Temple and Schur bounds for Fe₂Mn₂ as an open chain of 4

Sites 1, 4 are Fe³⁺ (s = 5/2); sites 2, 3 are Mn²⁺ (s = 5/2). H = Σ J Sᵢ·Sⱼ over 3 bonds (model values, cm⁻¹):
J = 10 on 1–2, 3–4
J = 2 on 2–3
Bound E(S), the lowest energy of total spin S, and find the ground state's spin.

Bounds are rounded outwards (lower ones down, upper ones up), and the squared elements w and the terms of Schur's sum are rounded up. Errors and differences come from the printed numbers.

With S(…) summing spins, H is H₀ = 10 S₁·S₂ + 10 S₃·S₄ plus V = 2 S₂·S₃. If S(1,2) and S(3,4) have spins a and b, H₀ has Kambe's levels ε = 5 a(a+1) + 5 b(b+1) − 175. Also 2 S₂·S₃ ≥ −2×(5/2)×(5/2 + 1) = −17.5.

By Weyl, a sector's nth level is at least its nth ε − 17.5; ρ is this bound for n = 2. Its first Kambe state has ⟨H⟩ = η ≥ E, where each bond of V adds J × projection factors × the dot product of the groups it joins. V's squared elements w to other states follow from 6j symbols, and only nonzero ones are listed. Temple gives E ≥ η − Σw/(ρ − η) if η < ρ. The Schur complement gives E ≥ L if L < ρ and Σ w/(ε − 17.5 − L) ≤ η − L.

S = 0, 6 multiplets: (a, b) = (0, 0) at ε = −175, (1, 1) at −155, (2, 2) at −115, (3, 3) at −55, …
  η = −175 + 0 = −175, and ρ = −172.5.
  To (1, 1) at −155: w = 2²×1225/48 < 102.1
  Temple: E ≥ −175 − 102.1/2.5 ≥ −215.84, worse than Weyl's −192.5.
  Schur: L = −183.94 works, as 102.1/11.44 ≤ 8.925 ≤ 8.94.

S = 1, 15 multiplets: (a, b) = (0, 1) at ε = −165, (1, 0) at −165, (1, 1) at −155, (1, 2) at −135, …
  η = −165 + 0 = −165. The lowest ε is degenerate, so Weyl's E ≥ −182.5 stands.

S = 2, 21 multiplets: (a, b) = (1, 1) at ε = −155, (0, 2) at −145, (2, 0) at −145, (1, 2) at −135, …
  η = −155 + 2×(1/2)×(1/2) = −154.5, and ρ = −162.5.
  To (0, 2) at −145: w = 2²×28/3 < 37.34
  To (2, 0) at −145: w = 2²×28/3 < 37.34
  To (1, 2) at −135: w = 2²×6/5 = 4.8
  To (2, 1) at −135: w = 2²×6/5 = 4.8
  To (2, 2) at −115: w = 2²×448/75 < 23.9
  Temple fails, as η ≥ ρ.
  Schur: L = −168.41 works, as 37.34/5.91 + 37.34/5.91 + 4.8/15.91 + 4.8/15.91 + 23.9/35.91 ≤ 6.319 + 6.319 + 0.302 + 0.302 + 0.666 = 13.908 ≤ 13.91.

Diagonalization certifies −179.5504 ≤ E(0) ≤ −179.5503. Errors from that upper end, relative to η − E ≈ −175 + 179.5503 = 4.5503, with Schur and Ritz keeping the lowest Kambe states exactly:
  Weyl: ≥ −192.5 (285%)
  Temple: ≥ −215.84 (798%)
  1 state: ≥ −183.94 (96.5%), ≤ −175 (100%)
  2 states: ≥ −179.608 (1.3%), ≤ −179.36 (4.2%)
  3 states: ≥ −179.5505 (<0.01%), ≤ −179.5491 (0.026%)
Second-order perturbation theory, −175 − 102.1/20 ≈ −180.11, is too low by 12% of η − E.

For other spins Weyl gives E(3) ≥ −152.5 from (1, 2), E(4) ≥ −132.5 from (2, 2), E(5) ≥ −102.5 from (2, 3), and no less for the rest. That leaves S = 0 and 1 open. With every sector diagonalized, E(0) ≤ −179.5503 and any other spin has E ≥ −173.155, so 0 is lowest, by at least 6.3953 cm⁻¹.